He⁺ in a hard sphere with a tetrahedral field and a magnetic field

In atomic units and without spin, H = ½(p + A)² − 2/r + 0.7(x²z − y²z), with A = ½(−y, x, 0), in the continuum ball r < 2, with ψ = 0 at its wall. Enclose E, the lowest level with L_z ≡ 0 mod 2. Levels are counted within that sector.

Bounds are rounded outwards (lower ones and floors down, upper ones up). Gaps come from the printed numbers.

Split off U = 0.7(x²z − y²z) + 0.125(x² + y²), which is at least −2.156 in the ball. The rest, including ½L_z, separates, and local energies bound its first levels:
level | orbital (m) | at least | with U = −2.156
1 | 1s | −1.934 | −4.090
2 | 2p (0) | 0.574 | −1.582
3 | 3d (−2) | 1.485 | −0.671
4 | 2s | 1.680 | −0.476
5 | 3d (0) | 2.485 | 0.329
6 | 3d (2) | 3.485 | 1.329

Try f = (2 − r)Y(0, 0), where Y(ℓ, m) are normalized spherical harmonics with Condon–Shortley signs.
  (x²z − y²z)Y(0, 0) = r³[(√210/105)Y(3, 2) + (√210/105)Y(3, −2)], and ⟨r³⟩ = 10/7.
  (x² + y²)Y(0, 0) = r²[(2/3)Y(0, 0) − (2√5/15)Y(2, 0)], and ⟨r²⟩ = 8/7.
With ⟨½p²⟩ = 5/4 and ⟨1/r⟩ = 5/4, E ≤ 1.25 − 2.5 + 2/21 ≤ −1.154, and the variance is 3.046. Temple's bound E ≥ ⟨H⟩ − variance/(ρ − ⟨H⟩) needs a floor ρ under level 2 but above ⟨H⟩, and −1.582 is too low.

To raise it, replace U by sU − 2.156(1 − s), so that every level rises with s. A floor ρ for one level then stays valid at larger s. There, each negative root of (H − ρ)v = μ(H − ρ)²v in a basis gives a floor ρ + 1/μ for one of the levels below (Lehmann). With 511 polynomials, and each s chosen beforehand from their Ritz values:
s | floor used | new floors, from level 1 | seconds, given the matrices
0.4 | 1.329 for level 6 | −3.209, −0.699, 0.261, 0.427, 1.230 | 0.08
0.7 | 1.230 for level 5 | −2.549, −0.042, 0.958, 1.094 | 0.07
1 | 0.958 for level 3 | −1.890, 0.611 | 0.07
With ρ = 0.611 as the floor for level 2, the single function f gives about −1.1548 − 3.046/1.766, so E ≥ −2.9. Two orthogonal functions, each normalized, do better:
function | row of H | row of H² | coefficient
(2 − r)Y(0, 0) | −1.15, 1.39 | 4.38, 0.43 | 5
(2 − r)(r − 1)Y(0, 0) | 1.39, 1.86 | 0.43, 15.97 | −1
That mixture has ⟨H⟩ ≈ −40.79/26 ≈ −1.57, ⟨H²⟩ ≈ 121.17/26 ≈ 4.66 and variance 2.20, so −2.6 ≤ E ≤ −1.5.

Lehmann's lower bound is Temple's for the best mixture. Here it and Ritz's upper bound use polynomials in r, x, y and z that vanish at the wall, and Δ ≈ 2.50 is the distance to level 2.
degree | functions | Lehmann from −1.582 | Lehmann from 0.611 | Ritz | gap/Δ | seconds, given the matrices
1 | 1 | no bound | −2.9 | −1.1 | 0.72 | 0.002
2 | 3 | −26 | −2.58 | −1.69 | 0.36 | 0.003
3 | 8 | −4.9 | −2.20 | −1.86 | 0.14 | 0.003
4 | 16 | −2.20 | −1.921 | −1.887 | 0.014 | 0.003
5 | 29 | −1.905 | −1.8910 | −1.8891 | 7.6e-4 | 0.003
7 | 72 | −1.889329 | −1.889248 | −1.889237 | 4.4e-6 | 0.005
9 | 145 | −1.88923807 | −1.889237882 | −1.889237856 | 1.0e-8 | 0.01

The best function has ⟨x²z − y²z⟩ ≈ −0.00781 (f has 0) and ⟨x² + y²⟩ ≈ 0.368 (f has 0.762), and its largest weights are 0.99952 on Y(0, 0), 2.8e-4 on Y(3, −2), 1.5e-4 on Y(3, 2), 4.2e-5 on Y(2, 0) and 3.0e-7 on Y(4, 0) (uncertified).

Scaling the applied fields:
factor | steps in s | level 2's floor before | after | lower | upper
0.1 | 0 | 0.358 | 0.358 | −1.93262 | −1.93261
0.3 | 1 | −0.073 | 0.577 | −1.92907 | −1.92906
0.7 | 2 | −0.936 | 0.593 | −1.91144 | −1.91143
1 | 3 | −1.582 | 0.611 | −1.88924 | −1.88923
1.3 | 6 | −2.229 | 0.632 | −1.85971 | −1.85970